Glauber dynamics of the Ising antiferromagnet in a field on the diamond lattice

Every site of the diamond lattice (each site has 4 neighbours) has a spin + or −. A configuration's weight has a factor 3/5 per bond with equal spins and 5 per +. At rate 1 each site is redrawn given the rest. Bound the generator's least nonzero decay rate Δ, for all large periodic systems whose sides are multiples of 6 cells.

All bounds and ranges are rounded outwards (lower limits down, upper ones up). The percentage width comes from the printed bounds.

Dobrushin's bound. A one-site difference between two coupled copies heals at rate 1. It spreads to a neighbour no faster than its influence, the total variation by which it changes that neighbour's law. So Δ ≥ 1 − Σ influence. Throughout, outside neighbours are treated as independent, even if shared or adjacent, which only adds cases. A site's law, as one neighbour (the partner) changes, with one row for each value of its odds:
other neighbours | odds +:− without the partner | P(+) if the partner is +, − | influence (decimals rounded up)
+++ | 27:25 | 81/206, 9/14 | 180/721
++− | 3:1 | 9/14, 5/6 | 4/21
+−− | 25:3 | 5/6, 125/134 | 20/201
−−− | 625:27 | 125/134, 3125/3206 | 0.0419
Here 1 − (4·180/721) gives Δ ≥ 1/721.

Pairs. Minus the generator is a sum H of projectors hₓ = 1 − (conditional average over site x), which commute unless adjacent, so H² ≥ H + Σ{h,h′} over bonds. Also {h,h′} ≥ −c(h + h′), with c the two sites' maximal correlation given the rest. The largest distinct values:
their odds without each other | joint weights | c²
27:25, 27:25 | [[729,1125], [1125,625]] | 810000²/(1854·1750·1854·1750) = 32400/519841
So the largest c equals the largest influence, and this gains nothing on Dobrushin.

The coefficient of h may depend on the other sites, which h leaves alone. An exact check shows {h,h′} + ah + a′h′ ≥ 0 with these a, listed by the site's odds without its partner, for partner +, −:
27:25 → 0.2, 0.31; 625:27 → 0.04, 0.2; 3:1 → 0.17, 0.31; 25:3 → 0.09, 0.26
Over its bonds, a site's a add up to 4·0.2 = 0.8 amid ++++; 0.31 + 3·0.17 = 0.82 amid +++−; 2·0.31 + 2·0.09 = 0.8 amid ++−−; 0.04 + 3·0.26 = 0.82 amid +−−−; 4·0.2 = 0.8 amid −−−−. The largest possible sum is 0.82, so Δ ≥ 0.18.

Clusters. A semidefinite program shares the products in H² among the bonds and the connected sets of k sites, so that each set's Σb{h,h′} + Σah is ≥ 0 for every boundary. Then Δ ≥ 1 − Σa, summed over the sets that contain a site.
k | shapes | boundary cases | Δ ≥ (each a constant) | Δ ≥ (each a depends on the neighbours) | unknowns in the latter | seconds
2 | 1 | 10 | 0.00138 | 0.211 | 8 | 0.02
3 | 1 | 40 | 0.0642 | 0.230 | 27 | 0.1
4 | 2 | 128 | 0.159 | 0.243 | 50 | 0.8
5 | 3 | 519 | 0.237 | 0.255 | 105 | 23
Without the positive products of non-neighbours, k = 5 gives 0.229.

Upper bound. Δ ≤ ⟨H²⟩/⟨H⟩ for any test function. Take Σεₓuₓ, with u = 1, −1 on +, − and ε alternating in sign. With dₓ = hₓuₓ, the ratio is 1 + 2Σ_bonds Re(ε*ε′)⟨dd′⟩/Σ_sites |ε|²⟨d²⟩. Each average lies between its extremes over all boundary conditions of a surrounding patch:
patch | ⟨d²⟩ | ⟨dd′⟩ | Δ ≤
8 sites (0.01 s) | 0.506 to 0.932 | 0.077 to 0.219 | 0.670
10 sites (0.01 s) | 0.513 to 0.922 | 0.077 to 0.215 | 0.666
14 sites (0.02 s) | 0.526 to 0.887 | 0.082 to 0.203 | 0.631
20 sites (0.4 s) | 0.55 to 0.851 | 0.087 to 0.183 | 0.592
Per cell, the last is 1 + (−8·0.087)/(2·0.851). So 0.255 ≤ Δ ≤ 0.592, a width of 57% of the upper bound.